Free energy of a spin-1 Heisenberg cluster on a 2×3 grid with both diagonals

Quantum spins a, b, c, d, e, f of size 1 have H = ΣJ S·S′ = a·b + a·e + b·c + b·d + b·f + c·e + d·e + e·f + 3 (a·d + b·e + c·f). With ħ and Boltzmann's constant 1, bound F = −T ln Z at T = 4.

Bounds are rounded outwards (lower ones down, upper ones up), and the gaps between them come from the printed numbers.

There are 3⁶ = 729 states. With X = S(S + 1) = 2, the means mₙ of Hⁿ over them are m₁ = 0, m₂ = ΣJ²XX′/3 = (8×2² + 3×9×2²)/3 = 140/3 and, with eight triangles, abd, abe, ade, bce, bcf, bde, bef and cef, m₃ = (2/3)ΣΠ(JX) − ΣJ³XX′/6 = (2/3)(8×24) − 356/6 = 206/3. Exact integer traces give the next ones as 53672/9, 66710/3, 3365080/3, 176140454/27.

Adding angular momenta, b·(a + c + d + f) ≥ −5, 3 a·d ≥ −6, e·(a + c + d + f) ≥ −5, 3 b·e ≥ −6 and 3 c·f ≥ −6, so H ≥ −28. Parallel spins give the ceiling 17.

Z/729 is the mean over the spectrum of φ(x) = exp(−(1/4)x), whose derivatives alternate in sign. A Gauss, Radau or Lobatto rule replaces the spectrum by a few weighted nodes with the same first K moments. It fixes none, one or both of those two ends as nodes, and the others are the roots of an orthogonal polynomial. By Hermite's remainder it overestimates Z if it has a node at −28, and otherwise underestimates it.
K = 2: Radau gives (5/89) φ(−28) + (84/89) φ(5/3) ≈ 61.61 + 0.62, so F ≥ −42.891.
   Radau gives (867/1007) φ(−140/51) + (140/1007) φ(17) ≈ 1.710 + 0.002, so F ≤ −28.517.
K = 3: Lobatto gives 0.019701 φ(−28) + 0.87785 φ(−873/644) + 0.10245 φ(17) ≈ 21.605 + 1.232 + 0.001, so F ≥ −38.881.
   Gauss, from the roots of 210x² − 309x − 9800, gives 0.55354 φ(−6.1351) + 0.4465 φ(7.607) ≈ 2.5660 + 0.0667, so F ≤ −30.238.
K = 4: Radau, from the roots of 245238x² − 1057266x − 10283747, gives 0.0054857 φ(−28) + 0.6431 φ(−4.669) + 0.35146 φ(8.981) ≈ 6.016 + 2.066 + 0.037, so F ≥ −34.744.
   Radau, from the roots of 136911x² + 644193x − 4067794, gives 0.35833 φ(−8.2894) + 0.5917 φ(3.584) + 0.04998 φ(17) ≈ 2.8464 + 0.2415 + 0.0007, so F ≤ −30.877.
K = 5: Lobatto, from the roots of x² + 2.3220x − 32.942, gives 0.0018235 φ(−28) + 0.44012 φ(−7.0168) + 0.51585 φ(4.695) + 0.042208 φ(17) ≈ 1.9997 + 2.5434 + 0.1595 + 0.0006, so F ≥ −32.560.
   Gauss, from the roots of x³ − 2.78372x² − 123.694x + 61.2402, gives 0.222028 φ(−10.0844) + 0.6217 φ(0.4906) + 0.1563 φ(12.38) ≈ 2.763 + 0.550 + 0.007, so F ≤ −31.166.
K = 6: Radau, from the roots of x³ − 6.12926x² − 109.271x + 201.531, gives 0.0006739 φ(−28) + 0.29483 φ(−8.8302) + 0.5822 φ(1.724) + 0.1223 φ(13.23) ≈ 0.7390 + 2.6810 + 0.3783 + 0.0045, so F ≥ −31.710.
   Radau, from the roots of x³ + 6.5280547x² − 79.880724x − 215.42403, gives 0.125893699 φ(−11.7622464) + 0.545677 φ(−2.39928) + 0.2982195 φ(7.633475) + 0.03021 φ(17) ≈ 2.382724 + 0.994109 + 0.044233 + 0.000431, so F ≤ −31.287.

Twenty traces took 0.2 s. Gaps are relative to −T ln 729 − F, which is 4.97 at the last row's midpoint, and K = 11 is skipped.
K | F ≥ | F ≤ | gap
6 | −31.710 | −31.287 | 8.5%
7 | −31.415 | −31.319 | 1.9%
8 | −31.355 | −31.330 | 0.50%
9 | −31.3376 | −31.3332 | 0.089%
10 | −31.33478 | −31.33388 | 0.018%
12 | −31.334062 | −31.334032 | 0.00060%
13 | −31.3340407 | −31.3340366 | 8.2×10⁻⁵%
For the lower bound at K = 6, the bond-by-bond floor −34 gives −32.062, and the floor −18.01 from a certified diagonalization gives −31.423.

The susceptibility has χT = tr M²e^(−H/T)/Z, with M = ΣSᶻ. The same rules bound that trace, on the spectrum weighted by M², and it is divided by the opposite bound on Z. The mean of M² over all states is ΣX/3 = 4, that of M²H is (2/9)ΣJXX′ = 136/9, and higher powers of H give 6668/27, 7336/3, 364868/9, 43831384/81. With K = 12:
T | F ≥ | F ≤ | χT ≥ | χT ≤
16 | −106.876 | −106.875 | 3.168 | 3.169
8 | −55.442 | −55.441 | 2.535 | 2.536
4 | −31.335 | −31.334 | 1.678 | 1.679
2 | −21.49 | −21.45 | 0.81 | 0.84
1 | −21.39 | −18.30 | 0.01 | 14.83